Pd¹⁹⁺ with a weaker or stronger exclusion principle

Pd¹⁹⁺ (cobalt-like palladium) has 27 electrons and a fixed nucleus, with H = Σᵢ(−½∇ᵢ² − 46/rᵢ) + W (continuum, nonrelativistic, atomic units), where W sums 1/rᵢⱼ over 351 pairs. Suppose that the electrons were fermions with g spin states: g = 2 is the real case, and g = 27 has the same lowest energy as bosons. Bound the lowest energy E(g) for g = 1, 2, 3, 6, 8 and 27.

Bounds on energies and on their ratios are rounded outwards (lower ones down, upper ones up). Gaps and percentages come from the printed numbers.

Without W, shell n holds gn² particles at −1058/n²:

g | shell populations | Σ 1/(2n²) | E(g) ≥
1 | 1, 4, 9, 13 | 61/32 | −4034
2 | 2, 8, 17 | 53/18 | −6231
3 | 3, 12, 12 | 11/3 | −7759
6 | 6, 21 | 45/8 | −11903
8 | 8, 19 | 51/8 | −13490
27 | 27 | 27/2 | −28566

Smearing the 27 electrons to Gaussians of width s lowers their repulsion, and their difference from a screening charge (charges q shaped like exp(−r²/a²)) has a positive Coulomb energy. Dropping that square gives Onsager's inequality W ≥ Σᵢu(rᵢ) − D, with u(r) = maxₛ[Σq erf(r/√(a² + s²))/r − 1/(√(2π)s)] and D = ΣΣqq′/√(π(a² + a′²)). That leaves independent electrons, whose lowest levels we add up. This holds for every g, with g(2l + 1) places in each level of −½∇² − 46/r + u.

For g = 1, (q, a) = (1.2, 0.045), (3.3, 0.11), (7.6, 0.24), (14.8, 0.58) gives D ≤ 815.88 and, per electron, the lower bounds 1s −953.18, 2s −180.02, 2p³ −175.77, 3s −56.55, 3p³ −54.26, 3d⁵ −49.73, 4s −23.70, 4p³ −22.59, 4d⁵ −20.46, 4f⁴ −17.58, so E(1) ≥ −2392.58 − 815.88 ≥ −3209. Hartree–Fock for 1s 2s 2p³ 3s 3p³ 3d⁵ 4s 4p³ 4d⁵ 4f⁴ gives E(1) ≤ −3157.

For g = 2, (q, a) = (1.7, 0.032), (5.7, 0.093), (10.6, 0.24), (9.1, 0.39) gives D ≤ 1335.19 (the unrounded sum of self-energies near 36.0, 139, 187, 84.7 and cross terms near 111, 84.0, 44.6, 265, 146, 238) and, per electron, the lower bounds 1s² −895.95, 2s² −148.40, 2p⁶ −140.35, 3s² −43.18, 3p⁶ −39.84, 3d⁹ −33.58, so E(2) ≥ −3558.42 − 1335.19 ≥ −4894. Hartree–Fock for [Ar] 3d⁹ gives E(2) ≤ −4781.

For g = 3, (q, a) = (2.3, 0.028), (7.8, 0.088), (5.3, 0.18), (11.5, 0.37) gives D ≤ 1597.29 and, per electron, the lower bounds 1s³ −859.16, 2s³ −136.64, 2p⁹ −125.75, 3s³ −41.32, 3p⁹ −37.67, so E(3) ≥ −4582.14 − 1597.29 ≥ −6180. Hartree–Fock for 1s³ 2s³ 2p⁹ 3s³ 3p⁹ gives E(3) ≤ −6022.

For g = 6, (q, a) = (1.9, 0.019), (3.6, 0.036), (12.7, 0.11), (8.8, 0.19) gives D ≤ 2704.30 and, per electron, the lower bounds 1s⁶ −765.32, 2s⁶ −101.56, 2p¹⁵ −86.06, so E(6) ≥ −6492.18 − 2704.30 ≥ −9197. Hartree–Fock for 1s⁶ 2s⁶ 2p¹⁵ gives E(6) ≤ −8903.

For g = 8, (q, a) = (2.2, 0.017), (5, 0.035), (10.5, 0.11), (9.2, 0.19) gives D ≤ 2927.36 and, per electron, the lower bounds 1s⁸ −738.96, 2s⁸ −99.87, 2p¹¹ −84.04, so E(8) ≥ −7635.08 − 2927.36 ≥ −10563. Hartree–Fock for 1s⁸ 2s⁸ 2p¹¹ gives E(8) ≤ −10218.

For g = 27, (q, a) = (4.2, 0.015), (14.1, 0.031), (8.6, 0.06) gives D ≤ 8144.80 (the unrounded sum of self-energies near 469, 2559, 492 and cross terms near 1940, 659, 2026) and, per electron, the lower bounds 1s²⁷ −457.36, so E(27) ≥ −12348.72 − 8144.80 ≥ −20494. Hartree–Fock for 1s²⁷ gives E(27) ≤ −19495. By hand, 27 copies of exp(−ζr) with ζ = 46 − 5 × 26/16 = 37.875 give −27ζ²/2 ≤ −19365.

Each gap, split by evaluating the steps in the determinant, against its exchange and self-interaction energy X (uncertified):

g | gap | gap/upper bound's size | smearing loss | dropped square | the rest | X | gap/X
1 | 52 | 1.6% | 19 | 32 | 1 | 95.3 | 0.55
2 | 113 | 2.4% | 50 | 61 | 2 | 122 | 0.93
3 | 158 | 2.6% | 71 | 84 | 3 | 134 | 1.2
6 | 294 | 3.3% | 132 | 158 | 4 | 178 | 1.7
8 | 345 | 3.4% | 154 | 186 | 5 | 187 | 1.8
27 | 999 | 5.1% | 410 | 577 | 12 | 309 | 3.2

Thomas–Fermi theory would make E proportional to g^(2/3), which ratios of the bounds can test.

g | (g/2)^(2/3) | E(g)/E(2), certified | that scaling is
1 | 0.630 | 0.645 to 0.672 | too small
3 | 1.310 | 1.230 to 1.293 | too large
6 | 2.080 | 1.819 to 1.924 | too large
8 | 2.520 | 2.087 to 2.210 | too large
27 | 5.670 | 3.983 to 4.287 | too large

So the exclusion principle costs Pd¹⁹⁺ between 14601 and 15713 hartree.